Weighted clusters for a Kitaev–Heisenberg-type model on a three-coordinated tetragonal net, K = (−1, −1), J = −0.2

Spins 1/2 with Pauli matrices σ = (X, Y, Z) sit on an infinite three-coordinated tetragonal net. Its 3D cell has eight sites (A1 to A8), and A4(1,0,0) is A4 shifted by (1,0,0) cells. Each cell's twelve bonds form two symmetry classes:
class 1, K₁ = −1: x-bonds A1–A2, A3–A4, A5–A6, A7–A8; y-bonds A1–A8, A2–A7, A3–A6, A4–A5 (making squares)
class 2, K₂ = −1: z-bonds A1–A4(1,0,0), A2–A3, A5–A8(0,1,1), A6–A7(0,1,0) (making dimers)
H = Σ K σᵞᵢσᵞⱼ + J Σ σᵢ·σⱼ counts each bond once, with J = −0.2. Here γ is the bond's own axis. Bound the ground-state energy per site, e.

Bounds are rounded outwards (lower ones down, upper ones up), and a tiny safety margin can shift even round values. Unless stated otherwise, gaps and percentages come from the printed numbers.

Let k₁, k₂ be the means of ⟨σᵞσᵞ⟩ over each class and c₁, c₂ those of ⟨σ·σ⟩ over each class. Then e = −k₁ − 0.5 k₂ − 0.2 c₁ − 0.1 c₂. A symmetry that permutes the bonds' axes permutes X, Y and Z with them, by a rotation that includes time reversal if the permutation is odd. One bond is diagonal in Bell states, with levels 1.6, 0.8, −1.2, −1.2. Term by term, e ≥ −(3/2) × 1.2 = −1.8000.

Any state bounds e from above. These repeat a unit along the given cell vectors, perhaps with commuting or disjoint gates on top, so that interval arithmetic can evaluate them on the infinite lattice.
optimized unit | repeated by | e ≤
eight unentangled spins | (1,0,0) (0,1,0) (0,0,1) | −0.8 + 10⁻⁶
eight spins with 12 commuting gates exp(−iθSᶻSᶻ), one a bond, in local axes | (1,0,0) (0,1,0) (0,0,1) | −0.9661
one 16-site cluster | (1,1,2) (1,0,0) (0,1,0) | −0.9820
one 16-site cluster joined by three 4-site gates | (1,1,0) (1,0,1) (0,1,1) | −0.9903

For Anderson's cluster bound, spread one cell's total couplings, −8 for k₁, −4 for k₂, −1.6 for c₁ and −0.8 for c₂, over the matching terms in a cluster, to make an operator W. Averaged over its symmetry copies, ⟨W⟩ = 8e in the ground state, so e ≥ λ/8 for its lowest eigenvalue λ. The weights can be tuned, and other terms added with weights that cancel over equivalent places, since neither changes that average. These are six of 42 clusters tried with tuned weights, each the best trade-off of bound and simplicity in its size range, except IV, picked as a weaker contrast:
I, A1 with its three neighbours and one further site: A1, A4(1,0,0), A2, A8, A7
II, A1 with its three neighbours and three further sites: A1, A4(1,0,0), A2, A8, A7, A3, A5(0,−1,−1)
III, A1 with its three neighbours and five further sites: A1, A4(1,0,0), A2, A8, A7, A3(1,0,0), A5(1,0,0), A3, A5(0,−1,−1)
IV, a class-2 bond with its four neighbours and four further sites: A1, A4(1,0,0), A2, A8, A3(1,0,0), A5(1,0,0), A7, A6(1,0,0), A6(0,−1,0), A7(1,1,0)
V, A1 with its three neighbours and seven further sites: A1, A4(1,0,0), A2, A8, A7, A3(1,0,0), A5(1,0,0), A6(1,0,0), A6(0,−1,0), A3, A5(0,−1,−1)
VI, a class-2 bond with its four neighbours and six further sites: A1, A4(1,0,0), A2, A8, A3(1,0,0), A5(1,0,0), A7, A6(1,0,0), A3, A2(1,0,0), A5(0,−1,−1), A8(1,1,1)

The table has certified lower bounds on e, with the number of free weights in brackets. The gap is from a row's best bound to the best trial state's energy, relative to that energy's magnitude, 0.9903.
cluster | sites | bonds by class | equal weights | tuned weights | added pair terms | added four-site terms | gap | seconds
I | 5 | 4+1 | −1.1853 | −1.1067 (2) | −1.0871 (6) | −1.0808 (10) | 9.1% | 0.1
II | 7 | 4+3 | −1.0873 | −1.0782 (4) | −1.0778 (19) | not run | 8.8% | 0.4
III | 9 | 6+3 | −1.0787 | −1.0452 (6) | −1.0340 (29) | not run | 4.4% | 0.9
IV | 10 | 8+3 | −1.0893 | −1.0763 (4) | −1.0619 (14) | not run | 7.2% | 0.7
V | 11 | 8+4 | −1.1450 | −1.0401 (10) | −1.0295 (53) | not run | 4.0% | 15
VI | 12 | 8+5 | −1.0640 | −1.0358 (4) | −1.0270 (19) | not run | 3.7% | 3
On VI, tuned weights close 38% of the gap from −1.0640 and added pair terms 12%. The 9 sites of III beat the 10 of IV by 0.0279.

Number the sites of VI from 1 to 12. Each row's terms share its weight evenly.
for | terms | equal weight | mean in a ground state of that W | tuned weight
k₁ | 1–3, 1–4, 2–5, 2–6 | −4 | 0.420 | −6.21
k₁ | 3–7, 4–7, 5–8, 6–8 | −4 | 0.532 | −1.79
k₂ | 1–2 | −0.8 | 0.673 | −2.58
k₂ | 3–9, 4–11, 5–10, 6–12 | −3.2 | 0.723 | −1.42
c₁ | 1–3, 1–4, 2–5, 2–6 | −0.8 | 0.769 | −1.59
c₁ | 3–7, 4–7, 5–8, 6–8 | −0.8 | 0.771 | −0.01
c₂ | 1–2 | −0.16 | 0.714 | −0.45
c₂ | 3–9, 4–11, 5–10, 6–12 | −0.64 | 0.791 | −0.35
Equal weights let k₁ be 0.420 on 1–3 but 0.532 on the equivalent 3–7. Tuning gives these two terms the weights −1.6 and −0.45, and both means become 0.500 in a mixture of the tuned W's lowest states. With these rounded weights, interval Cholesky factorization proves W ≥ −8.2868, so e ≥ −1.0359. The table's −1.0358 comes from a separate certificate, with the weights tuned to seven decimals.

That optimum still tells apart operators that the lattice makes equivalent. Added terms equalize the sets (a), (b) and (c) in turn, each the best of up to four tried, using five of the 15 further free weights.
set | added terms | mean just before its turn | weight
(a) | Z₁Z₅, Z₁Z₆, Z₂Z₄, Z₂Z₃ | 0.445 | −0.81
(a) | Z₁Z₉, Z₁Z₁₁, Z₂Z₁₂, Z₂Z₁₀ | 0.521 | 0.65
(a) | Z₈Z₁₂, Z₇Z₉, Z₈Z₁₀, Z₇Z₁₁ | 0.554 | 0.16
(b) | Z₁Z₈, Z₂Z₇ | 0.286 | −0.06
(b) | Z₃Z₁₁, Z₅Z₁₂, Z₄Z₉, Z₆Z₁₀ | 0.479 | 0.06
(c) | X₁X₅, X₂X₃, Y₁Y₆, Y₂Y₄ | 0.147 | 0.27
(c) | X₁X₉, X₂X₁₀, Y₁Y₁₁, Y₂Y₁₂ | 0.118 | −0.16
(c) | X₈X₁₂, X₇X₁₁, Y₇Y₉, Y₈Y₁₀ | 0.153 | −0.11
The eight earlier weights are now −5.85, −2.15, −1.98, −2.02, −1.41, −0.19, −0.66, −0.14. With this rounding, W ≥ −8.2305, so e ≥ −1.0289, a gain of 0.007. With unrounded weights, the three steps bring 83%, 13% and 4% of the gain. The table's −1.0270 comes from a separate certificate, with all 19 free weights tuned to seven decimals.

The best lower bound is the table's entry for VI with added pair terms, whose certificate isn't printed. So −1.0270 ≤ e ≤ −0.9903, which is 0.1903 to 0.2270 below the unentangled state's −0.8. Diagonalizing 16 sites with periods (1,1,0) (1,0,1) (0,1,1) gives an uncertified −1.0074.
uncertified mean | optimum of cluster VI | best trial state | difference × coefficient in e
k₁ | 0.5537 | 0.6065 | −0.0528
k₂ | 0.5080 | 0.3020 | 0.1030
c₁ | 0.7626 | 0.8368 | −0.0148
c₂ | 0.6675 | 0.6544 | 0.0013
The last column adds up to 0.0367, which is cluster VI's gap.

Retuning cluster V, without added terms, at other values of J gives these bounds, beside its uncertified means:
J | e ≥ | k₁ | k₂ | c₁ | c₂
−0.8 | −1.8303 | 0.43 | 0.55 | 0.94 | 0.93
−0.6 | −1.5532 | 0.44 | 0.59 | 0.91 | 0.91
−0.4 | −1.2871 | 0.46 | 0.61 | 0.86 | 0.86
0 | −0.8334 | 0.58 | 0.51 | 0.58 | 0.51
0.2 | −0.7212 | 0.48 | 0.61 | 0.11 | 0.38
0.6 | −0.8176 | 0.28 | 0.01 | −0.41 | −0.95
Used as a trial state at another J, the original ground state has energy e + (c₁ + 0.5 c₂)(J + 0.2), which can't be below that row's bound. Since e ≤ −0.9903, J = 0 gives c₁ + 0.5 c₂ ≥ (−0.8334 + 0.9903)/0.2 ≥ 0.784 and J = −0.8 gives c₁ + 0.5 c₂ ≤ (−1.8303 + 0.9903)/(−0.6) ≤ 1.400.